Building a superpotential for the Cornell potential for strangeonium, one function at a time

In the continuum in three dimensions, H = −2∇² + V(r), in GeV and GeV⁻¹, for two quarks of mass 0.5, with V(r) = −0.6/r + 0.2r. Bound the lowest level E with ℓ = 2 and with ℓ = 4 by factorizing H. Errors are relative to the kinetic energy.

Bounds are rounded outwards (lower ones down, upper ones up). Errors come from the printed numbers, unless stated otherwise; those marked "under" are worst cases, rounded up.

For ℓ = 2 and any φ(r), let A = d/dr − 3/r + φ. On reduced radial functions H = 2A†A + L, where L = V + 2(φ′ + 6φ/r − φ²), so E ≥ inf L (Barta), as A†A ≥ 0. If the solution of Au = 0 has a finite norm and energy, it gives the upper bound ⟨L⟩. Maximizing inf L is a convex problem. Of 32 candidate terms, each step adds the one that does best and can be rounded and proved in interval arithmetic, with near ties going to the shorter formula. A few of the others, picked by rank, are compared with it, using unrounded and uncertified optima. The tables give each step's bounds, L at a few radii, and the time to round and prove the lower bound. Errors are measured from the middle of the node count's interval.

1. Alone, √(2 + r) leaves an error of 9.7%. Using a constant instead would make it 2.2 times as large, and using 1/(20 + r) instead would make it 2.9 times as large. With φ = 0.2√(2 + r), L = −0.6/r − 0.16 + 0.12r + 2.4√(2 + r)/r + 0.2/√(2 + r) ≥ 1.658, tightest at r ≈ 5.6. Here u = r³ exp(−2(2 + r)^(3/2)/15).
2. Adding 1/(20 + r) removes 99% of the error. That gain would be 99% as large with e^(−0.1r), 87% with r e^(−0.5r) and under 1% with 1/r. With φ = 0.3043√(2 + r) − 7.57/(20 + r), L = −0.6/r − 0.37039396 + 0.01480302r + 3.6516√(2 + r)/r + 0.3043/√(2 + r) + 9.214204√(2 + r)/(20 + r) − 90.84/(r(20 + r)) − 99.4698/(20 + r)² ≥ 1.72014, tightest at r ≈ 5.1. Here u = r³ (20 + r)^(7.57) exp(−3043(2 + r)^(3/2)/15000).
3. Adding r/(4 + r²) removes 93% of the error. That gain would be 88% as large with r/√(100 + r²), 43% with 1/(10 + r) and under 1% with 1/r. With φ = 0.30314√(2 + r) − 7.34/(20 + r) − 0.03727r/(4 + r²), φ′ = 0.15157/√(2 + r) + 7.34/(20 + r)² + 0.03727(2 + r)(r − 2)/(4 + r²)² and L ≥ 1.720716, tightest at r ≈ 7.9.
4. Adding r/√(25 + r²) removes 83% of the error. That gain would be 95% as large with 1/(5 + r). With φ = 0.30243√(2 + r) − 7.54/(20 + r) − 0.0102r/(4 + r²) + 0.0072985r/√(25 + r²), φ′ = 0.151215/√(2 + r) + 7.54/(20 + r)² + 0.0102(2 + r)(r − 2)/(4 + r²)² + 0.1824625/(25 + r²)^(3/2) and L ≥ 1.7207511, tightest at r ≈ 2.6, 5.4 and 8.7.

A validated node count gives 1.720758254 < E < 1.720758255, with a kinetic energy near 0.648.
step | lower | error | upper | error | L(2) | L(4.1) | L(5.8) | L(7.7) | L(10) | time
1 | 1.658 | 9.7% | 1.7274 | 1.0% | 2.280 | 1.712 | 1.660 | 1.721 | 1.869 | 9 ms
2 | 1.72014 | 0.095% | 1.72075888 | 0.000097% | 1.73056 | 1.72056 | 1.72026 | 1.72084 | 1.72107 | 40 ms
3 | 1.720716 | 0.0065% | 1.720758304 | 7.6×10⁻⁶% | 1.72318 | 1.720719 | 1.720720 | 1.720717 | 1.720760 | 0.1 s
4 | 1.7207511 | 0.0011% | 1.7207582556 | under 3×10⁻⁷% | 1.720873 | 1.7207610 | 1.7207518 | 1.7207537 | 1.7207706 | 0.2 s

Refitting without one term multiplies the final unrounded error by 6000 (√(2 + r)), 280 (1/(20 + r)), 51 (r/(4 + r²)) and 5.9 (r/√(25 + r²)). At step 4 the dual optimum (uncertified), the lowest-energy distribution that these terms can't rule out, puts probabilities 0.08, 0.69 and 0.23 at r ≈ 2.59, 5.32 and 8.86. Its ⟨r⟩ ≈ 5.92 and ⟨V⟩ ≈ 1.07 compare with the true 5.92 and 1.07.

For ℓ = 4, L = V + 2(φ′ + 10φ/r − φ²).

1. Alone, √(2 + r) leaves an error of 6.0%. Using a constant instead would make it 2.3 times as large, and using 1/(20 + r) instead would make it 3.2 times as large. With φ = 0.2√(2 + r), L = −0.6/r − 0.16 + 0.12r + 4√(2 + r)/r + 0.2/√(2 + r) ≥ 2.368, tightest at r ≈ 7.7. Here u = r⁵ exp(−2(2 + r)^(3/2)/15).
2. Adding e^(−0.05r) removes 98% of the error. That gain would be 99.8% as large with r/√(400 + r²). With φ = 0.2803√(2 + r) − 0.3664e^(−0.05r), L = −0.6/r − 0.31427236 + 0.04286382r + 5.606√(2 + r)/r + 0.41080768√(2 + r)e^(−0.05r) − 7.328e^(−0.05r)/r + 0.03664e^(−0.05r) − 0.26849792e^(−0.1r) + 0.2803/√(2 + r) ≥ 2.41893, tightest at r ≈ 8.3. Here u = r⁵ exp(−2803(2 + r)^(3/2)/15000 − 7.328e^(−0.05r)).
3. Adding r/(4 + r²) removes 96% of the error. That gain would be 88% as large with r e^(−0.5r). With φ = 0.281√(2 + r) − 0.36644e^(−0.05r) − 0.02286r/(4 + r²), φ′ = 0.1405/√(2 + r) + 0.018322e^(−0.05r) + 0.02286(2 + r)(r − 2)/(4 + r²)² and L ≥ 2.419785, tightest at r ≈ 6.8 and 11.

A validated node count gives 2.419820581 < E < 2.419820583, with a kinetic energy near 0.858.
step | lower | error | upper | error | L(4) | L(6.2) | L(8.1) | L(10) | time
1 | 2.368 | 6.0% | 2.4259 | 0.71% | 2.701 | 2.405 | 2.370 | 2.423 | 10 ms
2 | 2.41893 | 0.10% | 2.4198226 | 0.00024% | 2.42854 | 2.42017 | 2.41894 | 2.41938 | 50 ms
3 | 2.419785 | 0.0041% | 2.4198205919 | 1.2×10⁻⁶% | 2.420205 | 2.419799 | 2.419801 | 2.419790 | 90 ms

At step 3 the dual optimum (uncertified), the lowest-energy distribution that these terms can't rule out, puts probabilities 0.006, 0.632 and 0.362 at r ≈ 1.90, 6.88 and 10.6. Its ⟨r⟩ ≈ 8.20 and ⟨V⟩ ≈ 1.56 compare with the true 8.20 and 1.56.

These factorizations alone put the excitation energy between 0.699026 and 0.699070.